Building Bazley's bound for ¹A₁, ³B₂ and ¹B₂ in two electrons on charges 3/2, 3/2 and 1 (equilateral triangle, R = 2.5 bohr)

Two electrons move in the continuum around fixed point charges: X(1), X(2) and X(3) form an equilateral triangle of side R, where R = 2.5. In atomic units Ĥ = h₁ + h₂ + 1/r₁₂, with h = −∇²/2 − (3/2)/r_X(1) − (3/2)/r_X(2) − 1/r_X(3). Energies omit the Coulomb energy among the centres, 2·(3/2)/2.5 + (9/4)/2.5 = 2.1. The point group is C2v, with X(1) at (0, 1.25, −0.54), X(2) at (0, −1.25, −0.54) and X(3) at (0, 0, 1.62). In each of the sectors ¹A₁ (totally symmetric), ³B₂ (transforming like y) and ¹B₂, the levels are E₀ ≤ E₁ ≤ …, with each multiplet counted once. Which configurations carry the lower bound on E₀?

Bounds are rounded outwards (lower ones down, upper ones up). Gaps and percentages come from the printed numbers.

The states of h below −0.407 are counted by the eigenvalues above 1 of its Birman–Schwinger kernel. Expanding that in 1518 Sturmians, with a bound on the rest, shows that eigenvalue number 29 is at most 0.969, so there are only 28: 12×a₁ + 7×b₂ + 6×b₁ + 3×a₂. Gaussian orbitals |i⟩ approximate those, and 2×b₁ + 3×a₁ + 2×b₂ + a₂ more, marked °, allow for correlation. Bounds on their residuals prove h ≥ Σ eᵢ|i⟩⟨i| − 0.407(1 − P), where P projects on all 36. These are the main ones used below, with their radius about the centre of charge, their mean inverse distance from each kind of centre (which shows where they sit) and their e:

orbital | √⟨r²⟩ | ⟨1/r_X(1)⟩ | ⟨1/r_X(3)⟩ | e
1a₁ | 1.53 | 0.91 | 0.48 | −2.2873
1b₂ | 1.74 | 1.02 | 0.40 | −1.9693
2a₁ | 2.00 | 0.49 | 1.08 | −1.5721
3a₁ | 2.6 | 0.52 | 0.36 | −0.9854
4a₁ | 3.2 | 0.41 | 0.35 | −0.9745
3b₂ | 3.9 | 0.38 | 0.25 | −0.7864
7a₁ | 4.6 | 0.30 | 0.30 | −0.5686
8a₁ | 5.7 | 0.25 | 0.21 | −0.5327
7b₂ | 6.9 | 0.21 | 0.17 | −0.4473
13a₁° | 3.9 | 0.53 | 0.49 | −0.2743
15a₁° | 3.7 | 0.74 | 0.58 | −0.1648
9b₂° | 4.0 | 0.73 | 0.31 | −0.1021

Without repulsion a configuration has its bare energy, the sum of its e. A state with an electron outside P is only known to lie above −2.2873 − 0.407 = −2.6943, a ceiling on every bound from these orbitals. Bazley's projection restores part of the repulsion: by Cauchy–Schwarz, 1/r₁₂ is at least the operator that is (Q r₁₂ Q)⁻¹ on a set Q of configurations and 0 elsewhere, so that replacement lowers every level. A bound is set either by an eigenvalue of the matrix inside Q or by something left outside. Q starts from the lowest configuration. Each later step adds the lowest one outside if that holds the bound down, and otherwise the one that gains most at that step. The first few give a certificate: with their bare energies D on a diagonal and a rounded matrix M ≥ Q r₁₂ Q, completing squares in D + M⁻¹ − x leaves as many negative ones as there are eigenvalues below x. That is done with the exact M⁻¹ and shown rounded, without terms under 0.0005, and rounding M and x can leave it a little below the table's row for the same configurations. The conclusions use each table's last row, and not these short certificates.

¹A₁ has 15·16/2 (a₁⊗a₁) + 9·10/2 (b₂⊗b₂) + 8·9/2 (b₁⊗b₁) + 4·5/2 (a₂⊗a₂) = 211 configurations. From above, 256 correlated Gaussians give −3.9951, which leaves 0.5795 to recover from bare (1a₁)².

added to Q | its bare energy | bound set by | E₀ ≥ | recovered
(1a₁)² | −2.2873 − 2.2873 = −4.5746 | Q's matrix | −4.0526 | 90.1%
1a₁ 4a₁ | −2.2873 − 0.9745 = −3.2618 | Q's matrix | −4.0421 | 91.9%
(1b₂)² | −1.9693 − 1.9693 = −3.9386 | Q's matrix | −4.0345 | 93.2%
(2a₁)² | −1.5721 − 1.5721 = −3.1442 | Q's matrix | −4.0321 | 93.6%
1a₁ 15a₁° | −2.2873 − 0.1648 = −2.4521 | Q's matrix | −4.0302 | 93.9%
1a₁ 8a₁ | −2.2873 − 0.5327 = −2.8200 | Q's matrix | −4.0285 | 94.2%
1a₁ 13a₁° | −2.2873 − 0.2743 = −2.5616 | Q's matrix | −4.0266 | 94.6%
all 211 |  | Q's matrix | −4.0092 | 97.6%

For the first three, with x = −4.036:

rows of M | rows of M⁻¹, to four decimals | diagonal of D + M⁻¹ − x
1.917  −0.411  −0.592 | 0.5852  0.0676  0.1589 | 0.0466
−0.411  3.175  0.163 | 0.0676  0.3240  −0.0061 | 1.0982
−0.592  0.163  2.111 | 0.1589  −0.0061  0.5187 | 0.6161

The quadratic form is about 1.098(v₂ + 0.062v₁ − 0.006v₃)² + 0.616(v₃ + 0.259v₁)² + 0.0013v₁². Outside Q nothing is below 1a₁ 2a₁ at −3.8594, so E₀ ≥ −4.036, against the table's −4.0345.

³B₂ has 15·9 (a₁⊗b₂) + 8·4 (b₁⊗a₂) = 167 configurations. From above, 256 correlated Gaussians give −3.8441, which leaves 0.4125 to recover from bare 1a₁ 1b₂.

added to Q | its bare energy | bound set by | E₀ ≥ | recovered
1a₁ 1b₂ | −2.2873 − 1.9693 = −4.2566 | Q's matrix | −3.8756 | 92.4%
1b₂ 3a₁ | −1.9693 − 0.9854 = −2.9547 | Q's matrix | −3.8698 | 93.8%
1b₂ 4a₁ | −1.9693 − 0.9745 = −2.9438 | Q's matrix | −3.8653 | 94.9%
1b₂ 13a₁° | −1.9693 − 0.2743 = −2.2436 | Q's matrix | −3.8635 | 95.3%
1b₂ 7a₁ | −1.9693 − 0.5686 = −2.5379 | Q's matrix | −3.8611 | 95.9%
1a₁ 3b₂ | −2.2873 − 0.7864 = −3.0737 | Q's matrix | −3.8595 | 96.3%
1a₁ 9b₂° | −2.2873 − 0.1021 = −2.3894 | Q's matrix | −3.8581 | 96.6%
all 167 |  | Q's matrix | −3.8501 | 98.5%

For the first three, with x = −3.867:

rows of M | rows of M⁻¹, to four decimals | diagonal of D + M⁻¹ − x
2.63  −0.40  −0.38 | 0.3942  0.0512  0.0427 | 0.0046
−0.40  2.97  0.13 | 0.0512  0.3439  −0.0075 | 1.2562
−0.38  0.13  3.35 | 0.0427  −0.0075  0.3036 | 1.2268

The quadratic form is about 1.256(v₂ + 0.041v₁ − 0.006v₃)² + 1.227(v₃ + 0.035v₁)² + 0.0010v₁². Outside Q nothing is below 1b₂ 2a₁ at −3.5414, so E₀ ≥ −3.867, against the table's −3.8653.

¹B₂ has 15·9 (a₁⊗b₂) + 8·4 (b₁⊗a₂) = 167 configurations. From above, 256 correlated Gaussians give −3.4601, which leaves 0.7965 to recover from bare 1a₁ 1b₂.

added to Q | its bare energy | bound set by | E₀ ≥ | recovered
1a₁ 1b₂ | −2.2873 − 1.9693 = −4.2566 | Q's matrix | −3.5628 | 87.1%
1a₁ 3b₂ | −2.2873 − 0.7864 = −3.0737 | Q's matrix | −3.5554 | 88.0%
1a₁ 9b₂° | −2.2873 − 0.1021 = −2.3894 | Q's matrix | −3.5497 | 88.8%
1b₂ 3a₁ | −1.9693 − 0.9854 = −2.9547 | Q's matrix | −3.5446 | 89.4%
1a₁ 7b₂ | −2.2873 − 0.4473 = −2.7346 | 1b₂ 2a₁ | −3.5414 | 89.8%
1b₂ 2a₁ | −1.9693 − 1.5721 = −3.5414 | Q's matrix | −3.5406 | 89.9%
1b₂ 4a₁ | −1.9693 − 0.9745 = −2.9438 | Q's matrix | −3.5369 | 90.4%
all 167 |  | Q's matrix | −3.5013 | 94.8%

For the first three, with x = −3.551:

rows of M | rows of M⁻¹, to four decimals | diagonal of D + M⁻¹ − x
1.442  −0.298  −0.194 | 0.7135  0.0639  0.0504 | 0.0079
−0.298  3.744  −0.532 | 0.0639  0.2789  0.0470 | 0.7562
−0.194  −0.532  3.423 | 0.0504  0.0470  0.3023 | 1.4639

The quadratic form is about 1.464(v₃ + 0.034v₁ + 0.032v₂)² + 0.755(v₂ + 0.083v₁)² + 0.0010v₁². Outside Q nothing is below 1b₂ 2a₁ at −3.5414, so E₀ ≥ −3.551, against the table's −3.5497.

Taking out of the full Q every configuration with an orbital of one symmetry lowers the bounds by:

orbitals | ¹A₁ | ³B₂ | ¹B₂
a₁ | 0.5654 (to bare (1a₁)²) | 0.4065 (to bare 1a₁ 1b₂) | 0.7553 (to bare 1a₁ 1b₂)
b₂ | 0.0082 | 0.4065 (to bare 1a₁ 1b₂) | 0.7553 (to bare 1a₁ 1b₂)
b₁ | 0.0043 | 0.0009 | 0.0072
a₂ | 0.0005 | 0.0009 | 0.0072

The full bounds took 26 s. In the vector that attains each (uncertified), the slack comes from the projected repulsion and from replacing h by e. Those two parts reach from the unrounded bound up to that vector's own true energy, and so need not add up to the gap to the Gaussians' upper bound. That gap is also given relative to the ionization energy (the ion's ground energy, from a separate trial function, less this level's upper bound: −2.286 + 3.995 = 1.709 for ¹A₁, −2.286 + 3.844 = 1.558 for ³B₂, −2.286 + 3.460 = 1.174 for ¹B₂).

sector | leading weights | true − projected repulsion | ⟨h₁ + h₂⟩ − bare | gap
¹A₁ | (1a₁)² 0.909, (1b₂)² 0.076, 1a₁ 4a₁ 0.0066 | 0.5125 − 0.4974 = 0.0151 | 0.0025 | 0.0141 (0.83%)
³B₂ | 1a₁ 1b₂ 0.992, 1b₂ 3a₁ 0.0023, 1b₂ 4a₁ 0.0017 | 0.4000 − 0.3963 = 0.0037 | 0.0028 | 0.0060 (0.39%)
¹B₂ | 1a₁ 1b₂ 0.904, 1b₂ 2a₁ 0.061, 1a₁ 3b₂ 0.012 | 0.7136 − 0.6631 = 0.0505 | 0.0048 | 0.0412 (3.5%)